A characteristic polynomial for a lattice exciton on an octahedron

The bonds ⟨ij⟩ are 1–2, 1–3, 1–4, 1–5, 2–3, 2–4, 2–6, 3–5, 3–6, 4–5, 4–6, 5–6. An electron hops with amplitude −t and a hole with −t′. They have energy U on the same site and V on bonded sites. Enclose the lowest eigenvalue E₀ for
  (a) t = 1; t′ = 4; U = −6; V = −2
  (b) t = 1; t′ = 1; U = −12; V = −1
  (c) t = 1; t′ = 2; U = −4; V = −1
  (d) t = 1; t′ = 4; U = −3; V = 0

Bounds are rounded outwards (lower ones down, upper ones up). Percentages come from the rounded numbers as printed.

(a) Let ψ depend on the particles' sites, in the order named. No off-diagonal element is positive, so by Perron–Frobenius some ground state is nonnegative and has every symmetry. Up to the site permutations (1 2 3 6 5 4), (1 6) and (1 2 6 5), the amplitudes (with their weights) are ψ₁ on [1,1] (6), ψ₂ on [1,2] (24), ψ₃ on [1,6] (6). The weight w counts the configurations that share an amplitude. H is symmetric for the squared norm Σ wψ², and ⟨H⟩ = Σ wψ(Hψ)/Σ wψ². On the amplitudes, H acts as
  (Hψ)₁ = −6ψ₁ − 20ψ₂
  (Hψ)₂ = −5ψ₁ − 12ψ₂ − 5ψ₃
  (Hψ)₃ = −20ψ₂
The sums of the principal minors, size by size, are −6 − 12 = −18; −28 − 100 = −128; 600. So q(x) = det(x − H) = x³ + 18x² − 128x − 600.

Expand about a whole number just below the spectrum: q(−23 + u) = u³ − 51u² + 631u − 301. The roots u are real because H is Hermitian, and positive because the signs alternate. With cₖ the coefficient of uᵏ, Σ 1/u = −c₁/c₀ and Σ 1/u² = (c₁² − 2c₀c₂)/c₀², and each sum exceeds the term of the lowest root. Σ 1/u = 631/301 gives E₀ ≥ −22.5230 (Newton's step), and Σ 1/u² = (631² − 2·301·51)/301² gives E₀ ≥ −23 + 301/√367459 ≥ −22.5035. The quotient of the sums is a weighted mean of the roots, so E₀ ≤ −23 + 631·301/367459 ≤ −22.4831. The trial state ψ = (8, 7, 6) has Hψ = (−188, −154, −140) and ⟨H⟩ = (−9024 − 25872 − 5040)/(384 + 1176 + 216) = −832/37 ≤ −22.4864.

Hence −22.5035 ≤ E₀ ≤ −22.4864, a gap of 0.10% of the trial energy's depth below the best unsymmetrized configuration (at −6). Numerically (uncertified) E₀ ≈ −22.5032, so the upper bound has 98% of the slack.

(b) Now
  (Hψ)₁ = −12ψ₁ − 8ψ₂
  (Hψ)₂ = −2ψ₁ − 5ψ₂ − 2ψ₃
  (Hψ)₃ = −8ψ₂
The minors add to −12 − 5 = −17; 44 − 16 = 28; 192. So q(x) = x³ + 17x² + 28x − 192.

Now q(−15 + u) = u³ − 28u² + 193u − 162. Σ 1/u = 193/162 gives E₀ ≥ −14.1607, and Σ 1/u² = (193² − 2·162·28)/162² gives E₀ ≥ −15 + 162/√28177 ≥ −14.0350. Their quotient gives E₀ ≤ −15 + 193·162/28177 ≤ −13.8903. The trial state ψ = (8, 2, 1) has Hψ = (−112, −28, −16) and ⟨H⟩ = (−5376 − 1344 − 96)/(384 + 96 + 6) = −1136/81 ≤ −14.0246.

Hence −14.0350 ≤ E₀ ≤ −14.0246, a gap of 0.51% of the trial energy's depth below the best unsymmetrized configuration (at −12). Numerically E₀ ≈ −14.0284, so the lower bound has 63% of the slack.

(c) Now
  (Hψ)₁ = −4ψ₁ − 12ψ₂
  (Hψ)₂ = −3ψ₁ − 7ψ₂ − 3ψ₃
  (Hψ)₃ = −12ψ₂
The minors add to −4 − 7 = −11; −8 − 36 = −44; 144. So q(x) = x³ + 11x² − 44x − 144.

Now q(−14 + u) = u³ − 31u² + 236u − 116. Σ 1/u = 59/29 gives E₀ ≥ −13.5085, and Σ 1/u² = (236² − 2·116·31)/116² gives E₀ ≥ −14 + 116/√48504 ≥ −13.4733. Their quotient gives E₀ ≤ −14 + 236·116/48504 ≤ −13.4355. The trial state ψ = (9, 7, 6) has Hψ = (−120, −94, −84) and ⟨H⟩ = (−6480 − 15792 − 3024)/(486 + 1176 + 216) = −4216/313 ≤ −13.4696.

Hence −13.4733 ≤ E₀ ≤ −13.4696, a gap of 0.039% of the trial energy's depth below the best unsymmetrized configuration (at −4). Numerically E₀ ≈ −13.47255, so the upper bound has 80% of the slack.

(d) Now
  (Hψ)₁ = −3ψ₁ − 20ψ₂
  (Hψ)₂ = −5ψ₁ − 10ψ₂ − 5ψ₃
  (Hψ)₃ = −20ψ₂
The minors add to −3 − 10 = −13; −70 − 100 = −170; 300. So q(x) = x³ + 13x² − 170x − 300.

Now q(−21 + u) = u³ − 50u² + 607u − 258. Σ 1/u = 607/258 gives E₀ ≥ −20.5750, and Σ 1/u² = (607² − 2·258·50)/258² gives E₀ ≥ −21 + 258/√342649 ≥ −20.5593. Their quotient gives E₀ ≤ −21 + 607·258/342649 ≤ −20.5429. The trial state ψ = (6, 5, 5) has Hψ = (−118, −105, −100) and ⟨H⟩ = (−4248 − 12600 − 3000)/(216 + 600 + 150) = −3308/161 ≤ −20.5465.

Hence −20.5593 ≤ E₀ ≤ −20.5465, a gap of 0.073% of the trial energy's depth below the best unsymmetrized configuration (at −3). Numerically E₀ ≈ −20.5591, so the upper bound has 98% of the slack.